A moment hierarchy for spins 3/2 on a polyhedron of 10 triangles and 9 quadrilaterals

All 16 sites have spin s = 3/2. H = Σ J Sᵢ·Sⱼ over 33 bonds:
J = 1 on the path 1–2–…–16, 1–6, 1–15, 2–4, 2–6, 2–14, 3–13, 4–6, 4–12, 5–8, 7–9, 7–15, 8–11, 8–12, 9–15, 10–16, 11–13, 13–16, 14–16
It has 4.3×10⁹ states and 6 site symmetries. Enclose its ground-state energy E₀.

Bounds, including those in the coupled state's steps, are rounded outwards (lower ones down, upper ones up). Gaps and percentages come from the printed bounds.

Luttinger–Tisza. As a matrix, J + diag(μ) ⪰ 0 for μ = 2.44 on {1,3,5}, 2.24 on {2,4,6}, 1.98 on {7,12,14}, 4.6 on {8,13,15}, 2.19 on {9,11,16} and 2.95 on {10}. Then H + ½Σ μSᵢ² is a sum of squares, and E₀ ≥ −½Σ μ s(s+1) = −½(3×2.44×3.75 + 3×2.24×3.75 + 3×1.98×3.75 + 3×4.6×3.75 + 3×2.19×3.75 + 2.95×3.75) ≥ −81.188. With s² instead, unentangled states have ⟨H⟩ ≥ −48.713.

Or split H into solvable pieces and their symmetry images, and add up the minima. S(A) sums the spins on the sites A:
  0.5 S₈·S(5,7,11) ≥ −0.5×(3/2)×(9/2 + 1) = −4.125 [6 images]
  S₁₀·S(9,11,16) ≥ −(3/2)×(9/2 + 1) = −8.25
  0.5 S(1,2,6)² ≥ 0.5×(1/2)×(3/2) = 0.375; likewise S(2,3,4)² and S(4,5,6)²
  0.25 S(7,8,9)² ≥ 0.25×(1/2)×(3/2) = 0.1875; likewise S(7,9,15)², S(8,11,12)², S(11,12,13)², S(13,14,16)² and S(14,15,16)²
  S₂·S₁₄ ≥ −(3/2)×(3/2 + 1) = −3.75; likewise S₄·S₁₂ and S₆·S₇
Pairs in several pieces get their full J: 2×0.5 = 1 on 1–15, 7–8, 7–9, 8–9 (and pairs equivalent by symmetry). Subtract the squares' s(s+1) terms, 9×3.75 = 33.75. So E₀ ≥ −6×4.125 − 8.25 + 3×0.375 + 6×0.1875 − 3×3.75 − 33.75 = −75.75. Luttinger–Tisza's optimum would make S₁₀·S(9,11,16) ≈ −11.1, below its minimum.

From above, couple spins of sizes a and b to c (a ⊗ b → c), step by step. In a coupled state Sᵢ acts as gᵢS(A) (projection theorem), with g = 1 at first. Joining A to B adds the energy K times the product S(A)·S(B), where K = Σ J gᵢgⱼ over the bonds between them:
  Align S(1,14) to 3: g = 1/2.
  Align S(3,5,12) to 9/2: g = 1/3.
  Align S(6,8,13) to 9/2: g = 1/3.
  Align S(9,11,16) to 9/2: g = 1/3.
  S(1,14) with S₂, 3 ⊗ 3/2 → 3/2: product (3.75 − 12 − 3.75)/2 = −6, K = 2×1×(1/2) = 1, energy −6; g scales by (12 − 6)/3.75 = 8/5 and −3/5.
  S(1,2,14) with S₇, 3/2 ⊗ 3/2 → 3: product (12 − 3.75 − 3.75)/2 = 2.25, K = 0, energy 0; g scales by 1/2 and 1/2.
  S(3,5,12) with S₄, 9/2 ⊗ 3/2 → 3: product (12 − 24.75 − 3.75)/2 = −8.25, K = 3×1×(1/3) = 1, energy −8.25; g scales by (24.75 − 8.25)/12 = 11/8 and −3/8.
  S(9,11,16) with S₁₀, 9/2 ⊗ 3/2 → 3: product (12 − 24.75 − 3.75)/2 = −8.25, K = 3×1×(1/3) = 1, energy −8.25; g scales by (24.75 − 8.25)/12 = 11/8 and −3/8.
  S(1,2,7,14) with S(9,10,11,16), 3 ⊗ 3 → 6: product (42 − 12 − 12)/2 = 9, K = 1×(11/24)×(1/2) + 1×(2/5)×(11/24) = 0.4125, energy 3.7125; g scales by 1/2 and 1/2.
  S(1,2,7,9,10,11,14,16) with S₁₅, 6 ⊗ 3/2 → 9/2: product (24.75 − 42 − 3.75)/2 = −10.5, K = 2×1×(1/5) + 1×(1/4) + 2×1×(11/48) = 133/120, energy −11.6375; g scales by (42 − 10.5)/24.75 = 14/11 and −3/11.
  S(1,2,7,9,10,11,14,15,16) with S(3,4,5,12), 9/2 ⊗ 3 → 15/2: product (63.75 − 24.75 − 12)/2 = 13.5, K = 1×(−21/110)×(11/24) + 1×(−3/8)×(−21/110) + 1×(7/24)×(11/24) < 0.117772, energy < 1.5900; g scales by (24.75 + 13.5)/63.75 = 3/5 and 2/5.
  S(1…5,7,9,10,11,12,14,15,16) with S(6,8,13), 15/2 ⊗ 9/2 → 3: product (12 − 63.75 − 24.75)/2 = −38.25, K = 2×1×(42/275)×(1/3) + 1×(−63/550)×(1/3) + 5×1×(11/60)×(1/3) + 1×(−3/20)×(1/3) + 2×1×(21/110)×(1/3) + 4×1×(7/40)×(1/3) = 673/990, energy < −26.0022.
So E₀ ≤ −6 − 2×8.25 + 3.7125 − 11.6375 + 1.5900 − 26.0022 < −54.837, with S = 3.

Matrix-product states of spin 3 keeping 10, 30, 100 and 300 multiplets (29 s) certify E₀ ≤ −55.603, −57.517, −58.343 and −58.472. From below, minimize ⟨H⟩ over moments that obey ⟨O†O⟩ ≥ 0 for O in a growing span of operators, and two commutator conditions that any ground state meets. Quadratics are Sᵢ·Sⱼ, Sᵢ×Sⱼ and the symmetric traceless tensors SᵢᵃSⱼᵇ (also with i = j). Gaps are relative to the best trial energy, −58.472:
  the identity and the 16 spins, which is Luttinger–Tisza with the best μ (30 moments, <0.1 s): E₀ ≥ −81.048, gap 39%
  + quadratics on the 33 bonds (386 moments, 0.2 s): E₀ ≥ −60.838, gap 4.0%
  + quadratics on 87 pairs within distance 2 (1260 moments, 2 s): E₀ ≥ −59.804, gap 2.3%
  + quadratics on all 120 pairs (1370 moments, 3 s): E₀ ≥ −59.590, gap 1.9%
  + ⟨[H, Sᵢ·Sⱼ×Sₖ]⟩ = 0 (1370 moments, 3 s): E₀ ≥ −59.548, gap 1.8%
  + ⟨[O†, [H, O]]⟩ ≥ 0 (1370 moments, 10 s): E₀ ≥ −59.413, gap 1.6%
So −3.7134 ≤ E₀/16 ≤ −3.6545. Entanglement gains at least −48.713 + 58.472 = 9.759, and the enclosure's width, 0.941, is 9.6% of that.

The quadratics gain 21.458 in reaching −59.590. That bound falls to −61.719 (10% of the gain lost) without Sᵢ·Sⱼ, falls to −72.451 (60% of the gain lost) without Sᵢ×Sⱼ and falls to −59.606 (under 1% of the gain lost) without the tensors.

Uncertified mean ⟨Sᵢ·Sⱼ⟩ in the last relaxation (trial state in brackets), for 42 of the 120 pairs:
  distance 1: −2.06 (−2.16) on 6 pairs like 1–2, −2.51 (−2.47) on 3 pairs like 1–15, 0.10 (0.55) on 3 pairs like 2–4, −3.00 (−3.04) on 3 pairs like 2–14, −2.03 (−2.08) on 6 pairs like 7–8, 1.09 (1.38) on 3 pairs like 7–9, −2.31 (−2.37) on 6 pairs like 8–9
  distance 2: 1.54 (1.62) on 3 pairs like 1–3
  distance 3: −1.70 (−1.77) on 6 pairs like 1–8
  distance 4: 1.87 (1.87) on 3 pairs like 1–11
The pieces' gap of 30% arises as the trial state's unrounded correlations give 0.5 S₈·S(5,7,11) ≈ −3.46 against −4.125, S₁₀·S(9,11,16) ≈ −8.06 against −8.25, 0.5 S(1,2,6)² ≈ 1.8 against 0.375, 0.25 S(7,8,9)² ≈ 1.3 against 0.1875 and S₂·S₁₄ ≈ −3.04 against −3.75.

With ⟨H⟩ at most the trial energy, quadratics and commutators certify that in any ground state ⟨Sᵢ·Sⱼ⟩, averaged over the 3 pairs like 7–9, is in [−0.44, 1.89], which leaves its sign open. Likewise 3.8 ≤ S(S+1) ≤ 22.4, so the total spin is between 2 and 4.